A wire network of nine cells at flux 1/5 per square

1 2 3 ·
4 4 5 6
7 8 9 ·

Equal digits mark the unit squares of one cell, and thin wires follow the cells' outlines. With f = 1/5 flux quanta per square, bound the lowest eigenvalue λ of (−i d/ds − a)², where a is the vector potential along a wire and junctions are Kirchhoff. In a superconductor, λ sets the Little–Parks shift of Tc.

Bounds are rounded outwards (lower ones down, upper ones up). Percentages come from the printed bounds.

From the picture's lower left corner, the junctions are at A(1, 3), B(2, 3), C(0, 2), D(1, 2), E(2, 2), F(3, 2), G(0, 1), H(1, 1), I(2, 1), J(3, 1), K(1, 0), L(2, 0). A ring of length P whose flux is δ from an integer costs at least (2πδ/P)². Share out each wire's kinetic energy among rings:

cells enclosed | wires | P | flux | level | share | share×level ≥
1 | AC AD CD | 4 | 1/5 | π²/100 | 3/10 | 0.0296
3 | BE BF EF | 4 | 1/5 | π²/100 | 3/10 | 0.0296
4 | CD CG DE EI GH HI | 6 | 2/5 | 4π²/225 | 1/5 | 0.0350
6 | FJ FJ′ | 4 | 1/5 | π²/100 | 9/10 | 0.0888
7 | GH GK HK | 4 | 1/5 | π²/100 | 3/10 | 0.0296
9 | IJ IL JL | 4 | 1/5 | π²/100 | 2/5 | 0.0394
1, 2 | AB AC BE CD DE | 6 | 2/5 | 4π²/225 | 1/5 | 0.0350
1, 4 | AC AD CG DE EI GH HI | 8 | 3/5 | π²/100 | 1/10 | 0.0098
2, 3 | AB AD BF DE EF | 6 | 2/5 | 4π²/225 | 3/10 | 0.0526
2, 4 | AB AD BE CD CG EI GH HI | 8 | 3/5 | π²/100 | 1/10 | 0.0098
4, 7 | CD CG DE EI GK HI HK | 8 | 3/5 | π²/100 | 1/10 | 0.0098
4, 8 | CD CG DE EI GH HK IL KL | 8 | 3/5 | π²/100 | 1/10 | 0.0098
7, 8 | GH GK HI IL KL | 6 | 2/5 | 4π²/225 | 1/5 | 0.0350
8, 9 | HI HK IJ JL KL | 6 | 2/5 | 4π²/225 | 3/10 | 0.0526
3, 5, 6 | BE BF EI FJ′ IJ | 8 | 3/5 | π²/100 | 1/10 | 0.0098
1, 2, 3, 4, 7, 8 | AB AC BF CG EF EI GK IL KL | 12 | 7/5 | π²/225 | 1/5 | 0.0087
1, 2, 4, 7, 8, 9 | AB AC BE CG EI GK IJ JL KL | 12 | 7/5 | π²/225 | 1/10 | 0.0043
1, 2, 4, 5, 7, 8, 9 | AB AC BE CG EF FJ GK JL KL | 12 | 8/5 | π²/225 | 1/10 | 0.0043

No wire's shares may exceed 1 in all, and each wire collects share×level from every ring through it. The phase θ is for later.

wire | cells beside it | ℓ | θ = 2πf∫x dy | share used | cost per probability
AB | 2 | 1 | 0 | 1 | 0.0350 + 0.0526 + 0.0098 + 0.0087 + 0.0043 + 0.0043 = 0.1147
AC | 1 | 2 | 0 | 1 | 0.0296 + 0.0350 + 0.0098 + 0.0087 + 0.0043 + 0.0043 = 0.0917
AD | 1, 2 | 1 | −2π/5 | 4/5 | 0.0296 + 0.0098 + 0.0526 + 0.0098 = 0.1018
BE | 2, 3 | 1 | −4π/5 | 9/10 | 0.0296 + 0.0350 + 0.0098 + 0.0098 + 0.0043 + 0.0043 = 0.0928
BF | 3 | 2 | −6π/5 | 9/10 | 0.0296 + 0.0526 + 0.0098 + 0.0087 = 0.1007
CD | 1, 4 | 1 | 0 | 1 | 0.0296 + 0.0350 + 0.0350 + 0.0098 + 0.0098 + 0.0098 = 0.1290
CG | 4 | 1 | 0 | 1 | 0.0350 + 0.0098 + 0.0098 + 0.0098 + 0.0098 + 0.0087 + 0.0043 + 0.0043 = 0.0915
DE | 2, 4 | 1 | 0 | 1 | 0.0350 + 0.0350 + 0.0098 + 0.0526 + 0.0098 + 0.0098 = 0.1520
EF | 3, 5 | 1 | 0 | 9/10 | 0.0296 + 0.0526 + 0.0087 + 0.0043 = 0.0952
EI | 4, 5 | 1 | −4π/5 | 1 | 0.0350 + 0.0098 + 0.0098 + 0.0098 + 0.0098 + 0.0098 + 0.0087 + 0.0043 = 0.0970
FJ | 5, 6 | 1 | −6π/5 | 1 | 0.0888 + 0.0043 = 0.0931
FJ′ | 6 | 3 | −8π/5 | 1 | 0.0888 + 0.0098 = 0.0986
GH | 4, 7 | 1 | 0 | 1 | 0.0350 + 0.0296 + 0.0098 + 0.0098 + 0.0098 + 0.0350 = 0.1290
GK | 7 | 2 | 0 | 1 | 0.0296 + 0.0098 + 0.0350 + 0.0087 + 0.0043 + 0.0043 = 0.0917
HI | 4, 8 | 1 | 0 | 1 | 0.0350 + 0.0098 + 0.0098 + 0.0098 + 0.0350 + 0.0526 = 0.1520
HK | 7, 8 | 1 | −2π/5 | 4/5 | 0.0296 + 0.0098 + 0.0098 + 0.0526 = 0.1018
IJ | 5, 9 | 1 | 0 | 9/10 | 0.0394 + 0.0526 + 0.0098 + 0.0043 = 0.1061
IL | 8, 9 | 1 | −4π/5 | 9/10 | 0.0394 + 0.0098 + 0.0350 + 0.0087 = 0.0929
JL | 9 | 2 | −6π/5 | 9/10 | 0.0394 + 0.0526 + 0.0043 + 0.0043 = 0.1006
KL | 8 | 1 | 0 | 1 | 0.0098 + 0.0350 + 0.0526 + 0.0087 + 0.0043 + 0.0043 = 0.1147

The cheapest wire bounds the whole, so λ ≥ 0.0915, set by CG. From above, London's trial state has constant modulus. If its phase winds (0, 0, 0, 1, 0, 0, 0, 0, 0) times around the cells, its loop currents 2πj obey Kirchhoff's equations, with lengths as resistances and winding − flux as the source:

4j₁ − j₂ − j₄ = −1/5
−j₁ + 4j₂ − j₃ − j₄ = −1/5
−j₂ + 4j₃ − j₅ = −1/5
−j₁ − j₂ + 6j₄ − j₅ − j₇ − j₈ = 1 − 2/5
−j₃ − j₄ + 4j₅ − j₆ − j₉ = −1/5
−j₅ + 4j₆ = −1/5
−j₄ + 4j₇ − j₈ = −1/5
−j₄ − j₇ + 4j₈ − j₉ = −1/5
−j₅ − j₈ + 4j₉ = −1/5

Thus j ≈ (−0.06188, −0.08144, −0.09780, 0.03393, −0.10978, −0.07745, −0.06188, −0.08144, −0.09780), and Σj×(right side) ≈ 0.1543. Times 4π², over the total length 26, this gives λ ≤ 0.2343. The windings (0, 0, 0, 1, 0, 0, 0, 0, 1) give the next-lowest value, 0.3906.

Solving on each wire gives an exact count. The levels below k² number Σ⌊kℓ/π⌋ plus the negative pivots of the Hermitian matrix with diagonal Σ cot kℓ and off-diagonals −Σexp(iθ)/sin kℓ.

Here every kℓ is below π, so only the pivots count.

k | pivots, A to L | count
0.471 | 4.65, 3.61, 4.23, 3.02, 4.58, 3.07, 2.64, 4.05, 5.49, 1.61, 1.67, 0.00058 | 0
0.4711 | 4.65, 3.61, 4.23, 3.02, 4.57, 3.07, 2.64, 4.05, 5.49, 1.61, 1.67, −0.0055 | 1

The count gives 0.221841 ≤ λ ≤ 0.221936. The rings reach 41% of that upper bound, and London's exceeds it by 5.6%.

The three methods at this and other fields:

flux f | rings' bound, best shares | λ | London's bound | windings
1/12 | 0.0491 | 0.0816 to 0.0817 | 0.0860 | (0, 0, 0, 0, 0, 0, 0, 0, 0)
1/6 | 0.0954 | 0.172 to 0.173 | 0.188 | (0, 0, 0, 1, 0, 0, 0, 0, 0)
1/5 | 0.0944 | 0.221841 to 0.221936 | 0.235 | (0, 0, 0, 1, 0, 0, 0, 0, 0)
1/4 | 0.156 | 0.286 to 0.287 | 0.357 | (0, 0, 0, 1, 0, 0, 0, 0, 0)
1/3 | 0.0937 | 0.371 to 0.372 | 0.486 | (0, 0, 0, 1, 1, 0, 0, 0, 0)
5/12 | 0.0986 | 0.437 to 0.438 | 0.545 | (0, 1, 0, 1, 1, 0, 0, 1, 0)
1/2 | 0.154 | 0.450 to 0.451 | 0.541 | (0, 1, 0, 1, 1, 0, 0, 1, 0)